A Delsarte–Yudin test of the axes through the 3-element subsets of 11 objects as a ground state of exp(−r²) on ℝP⁹

N = 165 undirected axes in ℝ¹⁰ act as classical particles. Two at an angle θ have the distance r = sin θ. The energy E sums exp(−r²) over all 13530 pairs, and E₀ is its minimum. The candidate is the axes through the vectors in ℝ¹¹ with 3 entries 8 and 8 entries −3, normalized, in the hyperplane of zero sum.

Bounds are rounded outwards (lower ones down, upper ones up). Unlike other decimals, differences from a bound (also as percentages) use its printed value, and shares of the slack are rounded so that they add up.

Each has squared length 264. Moving j of the positive entries, in C(3, j) C(8, j) ways, lowers the dot product by 121j, so the inner product of the unit vectors is 1 − (11/24)j. For axes these inner products are squared.

With t = cos²θ, a pair has f(t) = exp(t − 1). The zonal polynomials of ℝP⁹ are P₁ = (10t − 1)/9, P₂ = (56t² − 24t + 1)/33, P₃ = (1344t³ − 1120t² + 210t − 5)/429, P₄ = (8448t⁴ − 10752t³ + 4032t² − 448t + 7)/1287, P₅ = (36608t⁵ − 63360t⁴ + 36960t³ − 8400t² + 630t − 7)/2431, … Decimals are calculated from unrounded values, and then rounded.
t | partners n | f | P₁ | P₂ | P₃ | P₄ | P₅
1/144 | 84 | 0.37044305 | −67/648 | 197/7776 | −391/46656 | 15973/5038848 | −0.0012414
9/64 | 56 | 0.42342664 | 13/288 | −59/1536 | 2279/159744 | −0.0022240 | −0.0018518
169/576 | 24 | 0.49332 | 557/2592 | −4603/124416 | −0.013647 | 0.010634 | −0.00069603
So E/N = ½ Σ n f = 33.334394. The candidate's structure factors S_k = 1 + Σ n P_k are S₁ = 0, S₂ = 77/864, S₃ = 68959/89856, S₄ = 1.3970, S₅ = 0.77532, so it's a 1-design. Any configuration's S_k are sums of squares, and for h = Σ c_k P_k,
2E/N = 165c₀ − h(1) + Σ n (f − h) + Σ_(k≥1) c_k S_k.
A bound needs h ≤ f and c₁, c₂, … ≥ 0.

Interpolating f at its own 1/144, 1/144, 9/64, 9/64, 169/576, 169/576 gives Newton coefficients 0.37044305, 0.37044305, 0.19375841, 0.066037797, 0.017259367, 0.0035545673, and h = 0.40987968 + 0.41473836 P₁ + 0.14455955 P₂ + 0.027093775 P₃ + 0.0032478914 P₄ + 0.00023604548 P₅. It proves E₀/N ≥ 33.31519, and misses the candidate by (c₂S₂ + c₃S₃ + c₄S₄ + c₅S₅)/2 ≈ 0.0192.

In an ideal 2-design, the 164 partners would have Σt = 31/2, Σt² = 25/8. Radau quadrature puts them at 0 and the root of 124t − 25, that is at 0, 0.2016, with weights 87.12, 76.88. Let h touch f nearby. The divided differences of f at 0, 1/5, 1/5 are
order 0: 0.36787944, 0.44932896, 0.44932896
order 1: 0.40724761, 0.44932896
order 2: 0.21040675
Newton's products expand as
t = 1/10 + (9/10) P₁
t(t − 1/5) = 1/200 + (36/175) P₁ + (33/56) P₂
So h = 0.40965624 + 0.40980653 P₁ + 0.12398969 P₂. The slack f − h = t(t − 1/5)² f⁽³⁾(ξ)/6 is nonnegative, like every derivative of f. Hence E₀/N ≥ (165c₀ − h(1))/2 ≈ (165 × 0.40965624 − 0.9434525)/2, and
33.32491 ≤ E₀/N ≤ 33.33440.

These bounds differ by 0.00949, which is 3.4% of the 0.276 saved over random positions. Of the slack, 7.8% comes from t = 1/144, 10.3% from t = 9/64, 23.6% from t = 169/576 and 58.3% from S₂. The candidate is not a ground state: numerical descent reaches a verified E/N ≤ 33.32797, which is below the candidate's E/N by 0.00642, or 68% of the gap. So 33.32491 ≤ E₀/N ≤ 33.32797.

Lower degrees give 33.15 (degree 1, contacts at 0.095).